A one-dimensional cluster A₃B₂ with contact forces

The real line holds three bosons A of mass 1 and two bosons B of mass 4. H = Σpᵢ²/2mᵢ + Σgᵢⱼδ(xᵢ − xⱼ) over ten pairs (ħ = 1), where g(AA) = −1, g(AB) = −4 and g(BB) = −1. Is A₃B₂ stable, and where is the bottom E of its spectrum?

Decimal bounds, including those on the margin of stability, are rounded outwards (lower ones down, upper ones up). Percentages come from the printed bounds.

A pair of reduced mass μ has the cusp exp(−κ|x|), with κ = −μg: κ(AA) = 1 × 1/2 = 1/2, κ(AB) = 4 × 4/5 = 16/5 and κ(BB) = 1 × 2 = 2. So A₂ is bound at −½ × 1/2 × 1 = −1/4, AB is bound at −½ × 16/5 × 4 = −32/5 and B₂ is bound at −½ × 2 × 1 = −1.

Hall–Post: the internal kinetic energy is the sum of the pairs' relative ones with weights (mᵢ + mⱼ)/11, and each weight divides that pair's energy. That gives E ≥ −3 × (1/4)/(2/11) − 6 × (32/5)/(5/11) − 1/(8/11) = −4499/50 = −89.9800.

Barta: E is at least the least Hψ/ψ of any positive ψ. The product ψ of the ten cusps cancels every δ, and decays in each gap at the rate a = Σκ of the pairs spanning it. With vᵢ = −∂ᵢ ln ψ/mᵢ, the six orderings up to reflection have
ordering | a | v | Hψ/ψ = −Σ½mv² | probability, rounded to sum to 1
AAABB | 37/5, 69/5, 96/5, 58/5 | −37/5, −32/5, −27/5, 19/10, 29/10 | −1369/50 − 512/25 − 729/50 − 361/50 − 841/50 = −2162/25 | 0.1188
AABAB | 37/5, 69/5, 63/5, 58/5 | −37/5, −32/5, 3/10, 1, 29/10 | −1369/50 − 512/25 − 9/50 − 1/2 − 841/50 = −1634/25 | 0.1809
AABBA | 37/5, 69/5, 63/5, 37/5 | −37/5, −32/5, 3/10, 13/10, 37/5 | −1369/50 − 512/25 − 9/50 − 169/50 − 1369/50 = −394/5 | 0.2836
ABAAB | 37/5, 63/5, 63/5, 58/5 | −37/5, −13/10, 0, 1, 29/10 | −1369/50 − 169/50 − 1/2 − 841/50 = −1202/25 | 0.1982
ABABA | 37/5, 63/5, 63/5, 37/5 | −37/5, −13/10, 0, 13/10, 37/5 | −1369/50 − 169/50 − 169/50 − 1369/50 = −1538/25 | 0.1553
BAAAB | 58/5, 63/5, 63/5, 58/5 | −29/10, −1, 0, 1, 29/10 | −841/50 − 1/2 − 1/2 − 841/50 = −866/25 | 0.0632
The least value, in AAABB, proves E ≥ −2162/25 = −86.4800. The probabilities go as 1/Πa, halved for ABABA and BAAAB with no separate mirror image, and averaging with their unrounded values gives E ≤ −65.7172.

The v need not be a gradient. Squaring ∂ᵢ + mᵢvᵢ proves E ≥ −max Σ½mv² whenever the separation speeds of two neighbours, before and after their exchange, add up to at least −2g: 2 for AA, 8 for AB and 2 for BB. The optimum rounds to this, with v reversed and negated in mirror images.
ordering | v | Σ½mv²
AAABB | −6.65, −5.65, −4.65, 1.62, 2.62 | 67.86135
AABAB | −7.01, −6.01, −0.5, 1.23, 3.45 | 67.69155
AABBA | −6.83, −5.83, 0.21, 1.21, 6.99 | 67.76535
ABAAB | −7.26, −2.35, 0.14, 1.14, 3.85 | 67.7034
ABABA | −7.25, −1.96, 0, 1.96, 7.25 | 67.9289
BAAAB | −4.09, −1, 0, 1, 4.09 | 67.9124
In AABBA, for instance, AA has 2 × 1 = 2, AB has 6.04 + 1.96 = 8 with ABABA, BB has 2 × 1 = 2 and BA has 5.78 + 2.22 = 8 with AABAB. Hence E ≥ −67.9289.

For an upper bound, let the rate in a gap depend freely on the two groups that it separates: a = 7.1 for A–A₂B₂, 13.1 for B–A₃B, 13.1 for A₂–AB₂, 14 for AB–A₂B and 18.1 for B₂–A₃.
ordering | probability, rounded to sum to 1 | v | Σ½mv² | contacts Σga
AAABB | 0.1364 | −7.1, −6, −5, 1.25, 3.275 | 80.28 | −7.1 − 13.1 − 72.4 − 13.1 = −105.7
AABAB | 0.1763 | −7.1, −6, −0.225, 0.9, 3.275 | 65.16 | −7.1 − 52.4 − 56 − 52.4 = −167.9
AABBA | 0.3254 | −7.1, −6, −0.225, 1.725, 7.1 | 74.46 | −7.1 − 52.4 − 14 − 28.4 = −101.9
ABAAB | 0.1650 | −7.1, −1.725, 0, 0.9, 3.275 | 53.01 | −28.4 − 56 − 14 − 52.4 = −150.8
ABABA | 0.1522 | −7.1, −1.725, 0, 1.725, 7.1 | 62.31 | −28.4 − 56 − 56 − 28.4 = −168.8
BAAAB | 0.0447 | −3.275, −0.9, 0, 0.9, 3.275 | 43.71 | −52.4 − 14 − 14 − 52.4 = −132.8
The unrounded entries give E ≤ −66.8369, and sums of 3, 8 and 24 such functions, with identical particles told apart and then symmetrized, give −67.0730, −67.1694 and −67.2012 (5.1 s).

Against E ≤ −67.2012, relative gaps are 34% for Hall–Post, 29% for Barta and 0.87% for the unrounded v, whose bound is −67.7874 (10 ms). Uncertified, the optimum's multipliers (and the trial state) give probability 0.350 (0.329) to AABBA, 0.177 (0.182) to AABAB and 0.138 (0.156) to ABAAB, the trial state's three likeliest orderings, while ⟨δ⟩ is 3.32 (3.30) for AA, 4.99 (4.93) for AB and 5.78 (6.11) for BB.

The same bound on the fragments gives thresholds of at least −41.1263 for A + A₂B₂, at least −25.2528 for B + A₃B, at least −21.1354 for AB + A₂B, at least −19.0651 for A₂ + AB₂ and −2 for B₂ + A₃. So A₃B₂ is stable, by at least 26.0749, or about 39% of |E|.